The 3dδ level of BH⁵⁺ at R = 2 bohr

An electron in ℝ³ has H = −½Δ − 5/r_A − 1/r_B in atomic units, with A and B fixed 2 apart. In ξ = (r_A+r_B)/2 and η = (r_B−r_A)/2, 3dδ has axial angular momentum m = 2, no node in ξ and no node in η. We enclose the 3dδ eigenvalue E.

Bounds are rounded outwards (lower ones down, upper ones up). Gaps and percentages come from the printed numbers, unless stated otherwise.

At R = 0 the level is the 3d state of charge 6, at −2. At large R, 3dδ becomes A's n = 3 parabolic state with n₁ = 0, n₂ = 0, at −25/18.

With E = −(1/2)p², 2r_Ar_B(H−E) splits into
X = −∂(ξ²−1)∂ + 4/(ξ²−1) + p²(ξ²−1) − 12ξ on ξ > 1 and Y = −∂(1−η²)∂ + 4/(1−η²) + p²(1−η²) − 8η on |η| < 1.
Let α be X's lowest eigenvalue, and β Y's lowest. Both grow with p, and they cancel at the p of 3dδ. So any p and λ with α ≥ λ ≥ −β prove E ≥ −(1/2)p², and the reverse inequalities prove the reverse.

For a lower bound take p = 1.895 and λ = −7.3, and put ν = 12/2p = 1200/379 and x = 3.79(ξ−1). Expand in Laguerre functions, f = x e^(−x/2) Σ cₖLₖ⁽²⁾(x), whose squared norms go as the binomials C(k+2,2). X is the diagonal 7.58(k+3/2) − ν(ν−1) − 12, plus D†D with D = x d/dx + x/2 − 821/379, minus 7.58/(x+7.58). D†D is a sum of squares that link neighbouring k. The last term is −1 plus more squares, since f²x/(x+7.58) is the minimum of (f−d)² + xd²/7.58 over a second series d with coefficients dₖ. Dropping the squares that reach k ≥ 2 can only lower X + 7.3. It leaves a diagonal tail ≥ 13.9 and this form, exact in the proof and rounded here:
−1.189c₀² + 19.17c₁² + (1.166c₀ + 3c₁)² + (c₀ − d₀)² + 3(c₁ − d₁)² + 0.3958(d₀ − d₁)².
Gaussian elimination, here and below on the exact form, gives the pivots 1.40 (d₀), 0.455 (c₀), 3.11 (d₁), 4.05 (c₁). Each negative one counts an eigenvalue under λ, and with no negative pivot, α ≥ −7.3.

On series Σ (2l+1)uₗPₗ⁽²⁾(η) of associated Legendre functions, Y − 7.3 has the form Σ C(l+2,4)[(2l+1)(l²+l−15.3)uₗ² + 8(l+3)(uₗ−uₗ₊₁)² + 3.591025(l+3)(l+4)(uₗ−uₗ₊₂)²/(2l+3)]. Dropping the squares that reach l ≥ 6 leaves a tail ≥ 26.7 and this symmetric 4×4 band matrix:
l | diagonal | to l+1 | to l+2 | pivot
2 | 8.890 | −40 | −15.39 | 8.89
3 | 248.3 | −240 | −83.79 | 68.3
4 | 1730 | −840 | – | 303
5 | 6583 | – | – | 1580
With no negative pivot, β ≥ 7.3 and E ≥ −(1/2)(1.895)² ≥ −1.796.

For an upper bound keep every square, but set the coefficients with k ≥ 2 or l ≥ 6 to zero, which can only raise α and β. At p = 1.88, λ = −7.4 and ν = 150/47, X + 7.4 gives
−1.314c₀² + 18.62c₁² + (1.191c₀ + 3c₁)² + 3(0.1915c₁)² + (c₀ − d₀)² + 3(c₁ − d₁)² + 0.3989(d₀ − d₁)² + 1.596d₁²,
which is about −1.4 at (d₀, c₀, d₁, c₁) = (6, 8, 0, −1), so α < −7.4. Y − 7.4 gives Σ C(l+2,4)[(2l+1)(l²+l−15.4)uₗ² + 8(l+3)(uₗ−uₗ₊₁)² + 3.5344(l+3)(l+4)(uₗ−uₗ₊₂)²/(2l+3)], which is about −7.2 at (u₂, u₃, u₄, u₅) = (26, 5, 1, 0). So β < 7.4 and E < −1.767.

Keeping N Laguerre and L Legendre terms, and tuning p, gives these bounds on E. The spreads are the distances between the two bounds on α, and on β, at the true p.
N | L | α spread | β spread | lower | upper | gap/(−E) | time
0 | 0 | – | – | −4.14 | none | – | 7 ms
2 | 2 | 0.002 | 5 | −2.74 | −1.73 | 57% | 8 ms
2 | 4 | 0.002 | 0.07 | −1.7857 | −1.7764 | 0.52% | 8 ms
2 | 6 | 0.002 | 0.0001 | −1.77690 | −1.77667 | 0.013% | 9 ms
3 | 6 | 2×10⁻⁵ | 0.0001 | −1.776741 | −1.776726 | 0.00084% | 10 ms
4 | 8 | 6×10⁻⁷ | 4×10⁻⁸ | −1.776727127 | −1.776727050 | 4.3×10⁻⁶% | 8 ms
The first row, with no squares, solves 6p + 6/p − 36/p² = 15. With long cuts but one whole group of squares omitted, the bound is −2.72 without 8(1−η) (53% too low), −2.27 without p²(1−η²) (28% too low), −1.89 without D†D (6.4% too low) and −1.816 without the differences of the dₖ (2.2% too low).

Uncertified, the eigenfunctions of X and Y for 3dδ have ⟨ξ⟩ = 1.996, ⟨ξ²⟩ = 4.286, ⟨η⟩ = 0.369 and ⟨η²⟩ = 0.241. So ⟨1/r_A⟩ = (1.996 + 0.369)/(4.286 − 0.241) = 0.585, ⟨1/r_B⟩ = (1.996 − 0.369)/(4.286 − 0.241) = 0.402. Their unrounded values give ⟨−½Δ⟩ = 1.55 and, by the virial theorem, dE/dR = 0.11.

Changing the number of η nodes from 0, cuts that reach a gap of 0.01% before rounding give:
level | ξ, η nodes | p | N | L | E
3dδ | 0, 0 | 1.9 | 3 | 6 | [−1.7768, −1.7767]
4fδ | 0, 1 | 1.5 | 3 | 6 | [−1.1075, −1.1073]
5gδ | 0, 2 | 1.2 | 4 | 7 | [−0.72503, −0.72502]
6hδ | 0, 3 | 1.0 | 5 | 7 | [−0.50303, −0.50300]
7iδ | 0, 4 | 0.86 | 6 | 8 | [−0.36875, −0.36874]